Two strictly correlated electrons in a triple dot

In the continuous plane, the density ρ is a sum of normalized Gaussians ∝ exp(−a|r − R|²) with centres R on the z axis: weight 1 with a = 1 at z = 0, weight 0.5 with a = 0.5 at z = 3 and weight 0.5 with a = 4 at z = 5.5. At distance d the two electrons repel with 1/d. V is the least mean repulsion of any plan, a joint distribution of their positions with density ρ.

Bounds on V are rounded outwards (lower ones down, upper ones up). Percentages come from the printed numbers.

Let s be the distance from the z axis. Each electron has ⟨z⟩ = 2.125, a variance of 5.83 in z, and ⟨s²⟩ = 0.531. The mean d² is at most 4(5.83 + 0.531), which would need a fixed centre of mass. As 1/d is falling and convex in d², V ≥ 0.1982, which misses by 11% of V (in percentages, the best upper bound below stands for V). Independent electrons would repel by 0.722 (uncertified).

Putting them on opposite sides of the axis keeps ρ and maximizes d² = (z − z′)² + (s + s′)², which leaves a transport problem in the half-plane of (z, s). On a mesh, a plan that pairs cells gives an upper bound. A bilinear Kantorovich potential with u(r) + u(r′) ≤ 1/d everywhere gives V ≥ ∫ρu. Both allow for the curvature of 1/d, at most 2/d³, inside the cells, and for the density beyond the mesh.
cells | V ≥ | V ≤ | gap/V | time
18×6 | 0.2080 | 0.2256 | 7.9% | 0.2 s
30×10 | 0.2203 | 0.2242 | 1.7% | 0.5 s
48×16 | 0.22249 | 0.22363 | 0.51% | 4 s
72×24 | 0.22299 | 0.22345 | 0.21% | 36 s
108×36 | 0.223173 | 0.223373 | 0.090% | 410 s

Moving the dots, with their shapes fixed (72×24 cells):
centres | V ≥ | V ≤
0, 0.75, 1.375 | 0.4797 | 0.4817
0, 1.5, 2.75 | 0.3552 | 0.3563
0, 4.5, 8.25 | 0.1581 | 0.1585

The rest is uncertified, from the finest mesh. For an electron at a given z, the table has the density per unit length, the mean number to its left, its partner's mean position and distance, u on and off the axis, and half the Hartree potential on the axis, which an independent partner would give. Only the potentials' slopes are comparable.
z | per length | number to the left | partner's z | distance | u, s = 0 | u, s = 0.6 | ½v_H
−1 | 0.21 | 0.08 | 2.5 | 3.7 | 0.123 | 0.117 | 0.68
−0.5 | 0.44 | 0.24 | 3.3 | 4.1 | 0.154 | 0.149 | 0.90
0 | 0.57 | 0.50 | 4.6 | 4.9 | 0.173 | 0.171 | 1.02
0.5 | 0.45 | 0.76 | 5.1 | 5.0 | 0.191 | 0.189 | 0.95
1 | 0.23 | 0.93 | 5.1 | 4.8 | 0.211 | 0.208 | 0.77
1.5 | 0.12 | 1.02 | 2.0 | 4.1 | 0.231 | 0.223 | 0.64
2 | 0.13 | 1.08 | −0.8 | 3.5 | 0.201 | 0.189 | 0.59
2.5 | 0.18 | 1.15 | −0.7 | 3.7 | 0.162 | 0.153 | 0.59
3 | 0.20 | 1.25 | −0.5 | 3.9 | 0.127 | 0.120 | 0.59
3.5 | 0.18 | 1.35 | −0.3 | 4.2 | 0.095 | 0.091 | 0.57
4 | 0.12 | 1.42 | −0.2 | 4.5 | 0.068 | 0.065 | 0.55
4.5 | 0.08 | 1.47 | −0.1 | 4.9 | 0.046 | 0.043 | 0.58
5 | 0.23 | 1.53 | −0.1 | 5.2 | 0.026 | 0.023 | 0.82
5.5 | 0.57 | 1.75 | 0.4 | 5.2 | 0.008 | 0.005 | 1.09
6 | 0.21 | 1.96 | 1.1 | 5.0 | −0.011 | −0.014 | 0.75

The plan has a correlation coefficient of −0.67 along the axis and −0.91 across it. Its mean d² is 21.443, against the limit of 25.4, and d has mean 4.5826 and spread 0.67. With 1.02 electrons below z = 1.5, both lie on one side of it with probability 0.02; the least possible is 0.02, and independence gives 0.50.